A ladder of bounds on the lowest ¹Σ⁺, ³Σ⁺ and ³Π levels of LiHeH₂⁵⁺ (line, R = 0.8 bohr)

Two electrons move in the continuum around fixed nuclei: Li, H(1), H(2) and He lie on a line in that order, with spacing R, where R = 0.8. In atomic units Ĥ = h₁ + h₂ + 1/r₁₂, with h = −∇²/2 − 3/r_Li − 1/r_H(1) − 1/r_H(2) − 2/r_He. Energies omit the nuclear repulsion, 1/0.8 + 2/0.8 + 3/0.8 + 2/1.6 + 3/1.6 + 6/2.4 = 13.125. The point group is C∞v, of whose rotations about the z axis only multiples of 45° are used to sort the states. In each of the sectors ¹Σ⁺ (totally symmetric), ³Σ⁺ and ³Π (transforming like x), the levels are E₀ ≤ E₁ ≤ …, with each multiplet counted once. Enclose E₀.

Bounds are rounded outwards (lower ones and ρ down, upper ones up). Percentage gaps come from the printed numbers.

The simplest bound unites the centres. With the hydrogen-like g_A = −∇²/2 − 7/r_A, h = (3/7)g_Li + (1/7)g_H(1) + (1/7)g_H(2) + (2/7)g_He, so dropping the repulsion and filling each g's shells gives at least −49 for singlets (1s²) and −30.625 for triplets (1s 2s). The states of h below −1.1 are counted by the eigenvalues above 1 of its Birman–Schwinger kernel. Expanding that in 2024 Sturmians, with a bound on the rest, shows that eigenvalue number 32 is at most 0.983, so there are only 31: 11×σ + 6×π + 3×δ + φ. Gaussian orbitals |i⟩ approximate those, and 2×π + 2×σ more allow for correlation. Bounds on their residuals prove h ≥ Σ eᵢ|i⟩⟨i| − 1.1(1 − P), where P projects on all 37. These are the main ones used below, with their radius about the centre of charge, their mean inverse distance from each kind of centre (which shows where they sit) and their e:

orbital | √⟨r²⟩ | ⟨1/r_Li⟩ | ⟨1/r_H(1)⟩ | ⟨1/r_H(2)⟩ | ⟨1/r_He⟩ | e
1σ | 1.07 | 2.88 | 1.44 | 0.71 | 0.45 | −7.334
2σ | 1.18 | 0.70 | 0.99 | 1.64 | 1.62 | −5.512
3σ | 1.29 | 0.98 | 1.30 | 1.07 | 1.32 | −4.133
1π | 1.43 | 0.83 | 0.90 | 0.75 | 0.55 | −3.412
4σ | 2.0 | 0.83 | 0.71 | 0.51 | 0.41 | −2.806
2π | 1.8 | 0.64 | 0.64 | 0.70 | 0.68 | −2.592
5σ | 2.1 | 0.58 | 0.64 | 0.87 | 0.68 | −2.459
3π | 2.8 | 0.46 | 0.52 | 0.47 | 0.38 | −1.845
4π | 2.5 | 0.49 | 0.47 | 0.47 | 0.50 | −1.665

¹Σ⁺ has 13·14/2 (σ⊗σ) + 8·9/2 (π⊗π) + 3·4/2 (δ⊗δ) + 1·2/2 (φ⊗φ) = 134 configurations. ³Σ⁺ has 13·12/2 (σ⊗σ) + 8·7/2 (π⊗π) + 3·2/2 (δ⊗δ) = 109 configurations. ³Π has 13·8 (σ⊗π) + 8·3 (π⊗δ) + 3·1 (δ⊗φ) = 131 configurations. Without repulsion a configuration has its bare energy, the sum of its e. A state with an electron outside P is only known to lie above −7.334 − 1.1 = −8.434, a ceiling on every bound from these orbitals. Bazley's projection restores part of the repulsion: by Cauchy–Schwarz, 1/r₁₂ is at least the operator that is (Q r₁₂ Q)⁻¹ on a set Q of configurations and 0 elsewhere, so that replacement lowers every level.

Alone in Q, a configuration is lifted by 1/⟨r₁₂⟩, which is less than its true ⟨1/r₁₂⟩, while the others stay at their bare energies. The lowest few are:

sector | configuration | bare | ⟨r₁₂⟩ | bare + 1/⟨r₁₂⟩ | ⟨1/r₁₂⟩
¹Σ⁺ | (1σ)² | −7.334 − 7.334 = −14.668 | 0.7568 | −13.35 | 1.81
¹Σ⁺ | 1σ 2σ | −7.334 − 5.512 = −12.846 | 1.788 | −12.29 | 0.750
¹Σ⁺ | 1σ 3σ | −7.334 − 4.133 = −11.467 | 1.587 | −10.84 | 1.01
¹Σ⁺ | (2σ)² | −5.512 − 5.512 = −11.024 | 1.151 | −10.16 | 1.19
³Σ⁺ | 1σ 2σ | −7.334 − 5.512 = −12.846 | 1.900 | −12.32 | 0.598
³Σ⁺ | 1σ 3σ | −7.334 − 4.133 = −11.467 | 1.714 | −10.88 | 0.739
³Σ⁺ | 1σ 4σ | −7.334 − 2.806 = −10.140 | 1.767 | −9.57 | 0.666
³Σ⁺ | 1σ 5σ | −7.334 − 2.459 = −9.793 | 2.339 | −9.37 | 0.549
³Π | 1σ 1π | −7.334 − 3.412 = −10.746 | 1.563 | −10.11 | 0.759
³Π | 1σ 2π | −7.334 − 2.592 = −9.926 | 2.079 | −9.44 | 0.593
³Π | 1σ 3π | −7.334 − 1.845 = −9.179 | 2.693 | −8.81 | 0.457
³Π | 1σ 4π | −7.334 − 1.665 = −8.999 | 2.653 | −8.62 | 0.464

With Q made of all configurations of the lowest orbitals (110 s in all), each sector's first two levels are bounded as follows:

orbitals | size of Q in ¹Σ⁺ | E₀ ≥ | E₁ ≥ | size of Q in ³Σ⁺ | E₀ ≥ | E₁ ≥ | size of Q in ³Π | E₀ ≥ | E₁ ≥
1 | 1 | −13.347 | −12.846 | 0 | −12.846 | −11.467 | 0 | −10.746 | −9.926
2 | 3 | −13.329 | −12.247 | 1 | −12.320 | −11.467 | 0 | −10.746 | −9.926
3 | 6 | −13.310 | −12.204 | 3 | −12.293 | −10.833 | 0 | −10.746 | −9.926
5 | 7 | −13.305 | −12.203 | 3 | −12.293 | −10.833 | 3 | −10.106 | −9.926
8 | 13 | −13.277 | −12.200 | 7 | −12.289 | −10.826 | 8 | −10.090 | −9.406
12 | 25 | −13.265 | −12.193 | 16 | −12.285 | −10.794 | 14 | −10.089 | −9.405
18 | 47 | −13.256 | −12.191 | 34 | −12.284 | −10.790 | 36 | −10.075 | −9.393
31 | 94 | −13.249 | −12.189 | 73 | −12.283 | −10.784 | 87 | −10.071 | −9.382
34 | 113 | −13.191 | −12.181 | 90 | −12.280 | −10.776 | 108 | −10.058 | −9.365
37 | 134 | −13.164 | −12.173 | 109 | −12.279 | −10.768 | 131 | −10.054 | −9.364

For a normalized ψ of K symmetrized correlated Gaussians, λ = ⟨Ĥ⟩ is an upper bound and r = (Ĥ − λ)ψ is the residual. If λ < ρ ≤ E₁, then (Ĥ − E₀)(Ĥ − ρ) ≥ 0, which gives Temple's E₀ ≥ λ − ‖r‖²/(ρ − λ). Even with half its kinetic energy, h is certified to stay above −13.3. So with T the electrons' kinetic energy and any s > 0, Ĥ + c ≥ (T + s)/2 for c = 26.6 + s/2. Dividing the product by Ĥ + c discounts the residual's short wavelengths, and gives the weighted bound E₀ ≥ λ − μ(ρ + c)/(ρ − λ) for a certified μ ≥ 2⟨r|(T + s)⁻¹|r⟩. Both norms are rounded up far enough to cover the rounding of λ.

¹Σ⁺ has ρ = −12.173, s = 5 and c = 29.1:

K | λ | ‖r‖² | μ | Temple's bound | weighted bound | seconds
4 | −12.865 | 25.0 | 0.240 | −49.0 | −18.736 | 0.08
8 | −12.972 | 15.8 | 0.0924 | −32.8 | −14.930 | 0.2
16 | −13.010 | 11.2 | 0.0392 | −26.4 | −13.803 | 0.3
32 | −13.025 | 6.03 | 0.00724 | −20.11 | −13.169 | 0.8
64 | −13.0277 | 2.44 | 0.00104 | −15.89 | −13.0483 | 2.8
128 | −13.02810 | 0.971 | 8.94×10⁻⁵ | −14.17 | −13.02987 | 8.7
256 | −13.028135 | 0.393 | 8.48×10⁻⁶ | −13.488 | −13.028303 | 39

In the last row ρ − λ = 0.855135, so the weighted bound subtracts 8.48×10⁻⁶·16.927/0.855135 ≤ 0.000168.

³Σ⁺ has ρ = −10.768, s = 5 and c = 29.1:

K | λ | ‖r‖² | μ | Temple's bound | weighted bound | seconds
4 | −12.042 | 21.2 | 0.307 | −28.7 | −16.460 | 0.08
8 | −12.173 | 19.6 | 0.154 | −26.2 | −14.183 | 0.2
16 | −12.239 | 11.1 | 0.0388 | −19.79 | −12.723 | 0.4
32 | −12.2544 | 4.96 | 0.00751 | −15.60 | −12.3471 | 0.9
64 | −12.2572 | 2.81 | 0.00117 | −14.15 | −12.2717 | 2.9
128 | −12.25764 | 0.977 | 9.99×10⁻⁵ | −12.914 | −12.25887 | 9.6
256 | −12.257681 | 0.362 | 1.02×10⁻⁵ | −12.501 | −12.257807 | 32

In the last row ρ − λ = 1.489681, so the weighted bound subtracts 1.02×10⁻⁵·18.332/1.489681 ≤ 0.000126.

³Π has ρ = −9.364, s = 5 and c = 29.1 (its Gaussians also reach ³Φ, which Bazley's bound puts above −8.434):

K | λ | ‖r‖² | μ | Temple's bound | weighted bound | seconds
4 | −9.890 | 16.1 | 0.159 | −40.5 | −15.856 | 0.09
8 | −9.988 | 10.9 | 0.0645 | −27.5 | −12.029 | 0.2
16 | −10.020 | 5.75 | 0.0209 | −18.79 | −10.649 | 0.4
32 | −10.029 | 3.42 | 0.00430 | −15.18 | −10.157 | 1.1
64 | −10.0316 | 1.78 | 0.000747 | −12.70 | −10.0537 | 3.4
128 | −10.03188 | 0.720 | 0.000166 | −11.11 | −10.03679 | 12
256 | −10.03194 | 0.311 | 4.18×10⁻⁵ | −10.498 | −10.03318 | 41

In the last row ρ − λ = 0.66794, so the weighted bound subtracts 4.18×10⁻⁵·19.736/0.66794 ≤ 0.00124.

Here are the lower bounds together. In brackets is each one's gap to the best upper bound, relative to the ionization energy (the ion's ground energy, from a separate trial function, less this level's upper bound: −7.325 + 13.028 = 5.703 for ¹Σ⁺, −7.325 + 12.257 = 4.932 for ³Σ⁺, −7.325 + 10.031 = 2.706 for ³Π).

method | ¹Σ⁺ | ³Σ⁺ | ³Π
united centres | −49 (631%) | −30.625 (372%) | −30.625 (761%)
bare | −14.668 (29%) | −12.846 (12%) | −10.746 (26%)
Bazley, one configuration | −13.347 (5.6%) | −12.320 (1.3%) | −10.107 (2.8%)
Bazley, 37 orbitals | −13.164 (2.4%) | −12.279 (0.43%) | −10.054 (0.82%)
Temple | −13.488 (8.1%) | −12.501 (4.9%) | −10.498 (17%)
weighted | −13.028303 (0.0029%) | −12.257807 (0.0026%) | −10.03318 (0.046%)
E₀ ∈ | [−13.028303, −13.028135] | [−12.257807, −12.257681] | [−10.03318, −10.03194]

³Σ⁺ − ¹Σ⁺ is in [0.770328, 0.770622], and the first row whose bound on ³Σ⁺ proves that order is "bare". ³Π − ¹Σ⁺ is in [2.994955, 2.996363], and the first row whose bound on ³Π proves that order is "bare". Adding 13.125 for the centres puts ¹Σ⁺ above 0.096, at least 7.318 above separated ground-state Li⁺ + He²⁺ + H⁺ + H⁺ (at most −(3 − 5/16)² ≤ −7.222, by a screened 1s² trial function). Adding 13.125 for the centres puts ³Σ⁺ above 0.867, at least 7.367 above separated ground-state Li²⁺ + He⁺ + H⁺ + H⁺ (−9/2 − 2 = −6.5). The lowest triplet is ³Σ⁺, as the same methods give ³Π ≥ −10.03318, ³Δ ≥ −8.937 and at least −8.434 in every other sector. The last trial functions have these means, which are not bounds (Σ runs over the electrons, and equivalent centres are averaged):

state | kinetic energy | r₁₂ | 1/r₁₂ | Σ1/r_Li | Σ1/r_H(1) | Σ1/r_H(2) | Σ1/r_He
¹Σ⁺ | 6.958 | 0.985 | 1.410 | 4.934 | 2.906 | 1.617 | 1.036
³Σ⁺ | 6.808 | 2.02 | 0.550 | 3.525 | 2.294 | 2.290 | 2.228
³Π | 5.790 | 1.81 | 0.649 | 3.546 | 2.233 | 1.479 | 1.060